Bottom of the lowest band, from local energies, in a one-dimensional lattice with a centre of inversion

A particle in the infinite continuum has H = −∇² + V, where

V = 6 C₁ + 3 C₂ − 1.5 C₃
C₁ = cos x
C₂ = cos 3x
C₃ = cos 6x

Here x is the position times the lattice's wave number b, and energies are in units of ħ²b²/2m. Bound the least energy E₀, which is measured from V's mean.

Bounds are rounded outwards (lower ones down, upper ones up). Percentages come from the printed numbers.

Term by term, V ≥ v = −(6×1 + 3×1 + 1.5×1) = −10.5. To improve on E₀ ≥ −10.5, write H = (∇ + ∇S)†·(∇ + ∇S) + ε, with S real and periodic. Here ε = V + ∇²S − |∇S|² is the local energy of exp(−S). The first term is nonnegative and annihilates exp(−S), so min ε ≤ E₀ ≤ max ε (Barta).

Build S from C₁, C₂ and C₃. Each symmetrized wave C below has −∇²C = tC, so its coefficient in ∇Cᵢ·∇Cⱼ is that in CᵢCⱼ times (tᵢ + tⱼ − t)/2.

wave | t | size at most
C₁ | 1 | 1
C₂ | 9 | 1
C₃ | 36 | 1
C₄ = cos 2x | 4 | 1
C₅ = cos 4x | 16 | 1
C₆ = cos 5x | 25 | 1
C₇ = cos 7x | 49 | 1
C₈ = cos 9x | 81 | 1
C₉ = cos 12x | 144 | 1

C₁² = 1/2 + (1/2) C₄, so |∇C₁|² = 1/2 − (1/2) C₄
C₁C₂ = (1/2) C₄ + (1/2) C₅, so ∇C₁·∇C₂ = (3/2) C₄ − (3/2) C₅
C₁C₃ = (1/2) C₆ + (1/2) C₇, so ∇C₁·∇C₃ = 3 C₆ − 3 C₇
C₂² = 1/2 + (1/2) C₃, so |∇C₂|² = 9/2 − (9/2) C₃
C₂C₃ = (1/2) C₂ + (1/2) C₈, so ∇C₂·∇C₃ = 9 C₂ − 9 C₈
C₃² = 1/2 + (1/2) C₉, so |∇C₃|² = 18 − 18 C₉

For S = s₁C₁ + s₂C₂ + s₃C₃, ε has mean −0.5 s₁² − 4.5 s₂² − 18 s₃², and its terms include C₁ times 6 − s₁, C₂ times 3 − 9 s₂ − 18 s₂s₃ and C₃ times −1.5 − 36 s₃ + 4.5 s₂².

The coefficients 6, 1/3 and −1/24 would make ∇²S cancel V. Tuned for a term-by-term estimate, S = 0.35 C₂ − 0.026 C₃ gives
ε = −0.563418 + 6 C₁ + 0.0138 C₂ − 0.01275 C₃ − 0.1638 C₈ + 0.012168 C₉.
The waves add up to at most 6.203 in size, so E₀ ≥ −6.77.

Tuned for the true minimum, S = 2.3 C₁ + 0.21 C₂ − 0.02 C₃ gives
ε = −2.85065 + 3.7 C₁ + 1.1856 C₂ − 0.58155 C₃ + 1.196 C₄ + 1.449 C₅ + 0.276 C₆ − 0.276 C₇ − 0.0756 C₈ + 0.0072 C₉.
Subdivision proves −5.712 ≤ ε ≤ 4.1 everywhere.

Since min ε is concave in S, it can be maximized numerically, and then proved by subdivision. The listed waves join S in order of their terms' sizes in the last ε above. The shortfall is measured from the upper end of −5.61533151 ≤ E₀ ≤ −5.61533150, which Ritz's method and a Schur complement give in 54 fully symmetric functions (the ground state is positive, so it has that symmetry).

waves in S | rounded coefficients of C₁, C₂, C₃ | E₀ ≥ | relative shortfall | time
C₁, C₂ and C₃ | 2.3, 0.21, −0.02 | −5.700 | 1.5% | 24 ms
+ C₄, C₅ | 1.7, −0.10, −0.01 | −5.673 | 1.0% | 18 ms
+ C₆, C₇, C₈, C₉ | 3.0, 0.29, −0.01 | −5.61630 | 0.017% | 52 ms
+ 9 more from the previous row's ε | 3.1, 0.32, −0.0009 | −5.6153338 | 4.1×10⁻⁵% | 0.2 s

Second-order perturbation theory gives −6²×(1/2)/1 − 3²×(1/2)/9 − 1.5²×(1/2)/36 ≈ −18.53, which is provably too low, by about 230% of |E₀|.

Scale V by λ, and compare the first row's bound and relative shortfall with those of the Schur complement on the 7 functions of least t, which lowers λV among the rest to a floor proved afresh for each λ. Barta's bounds use the unrounded coefficients.

λ | E₀ at most | floor of λV | rounded coefficients in S | Barta | Schur
0.25 | −0.792824 | −2.625 | 1.0, 0.06, −0.01 | −0.837 (5.6%) | −0.792840 (0.0020%)
1 | −5.61533150 | −10.5 | 2.3, 0.21, −0.02 | −5.700 (1.5%) | −5.6175 (0.039%)
4 | −30.505 | −42 | 3.8, 0.80, −0.01 | −30.524 (0.062%) | −30.80 (0.97%)
16 | −143.2538 | −168 | 9.0, 1.7, −0.02 | −143.2555 (0.0012%) | −160 (12%)

Barta's bound is the higher only at λ = 4 and 16.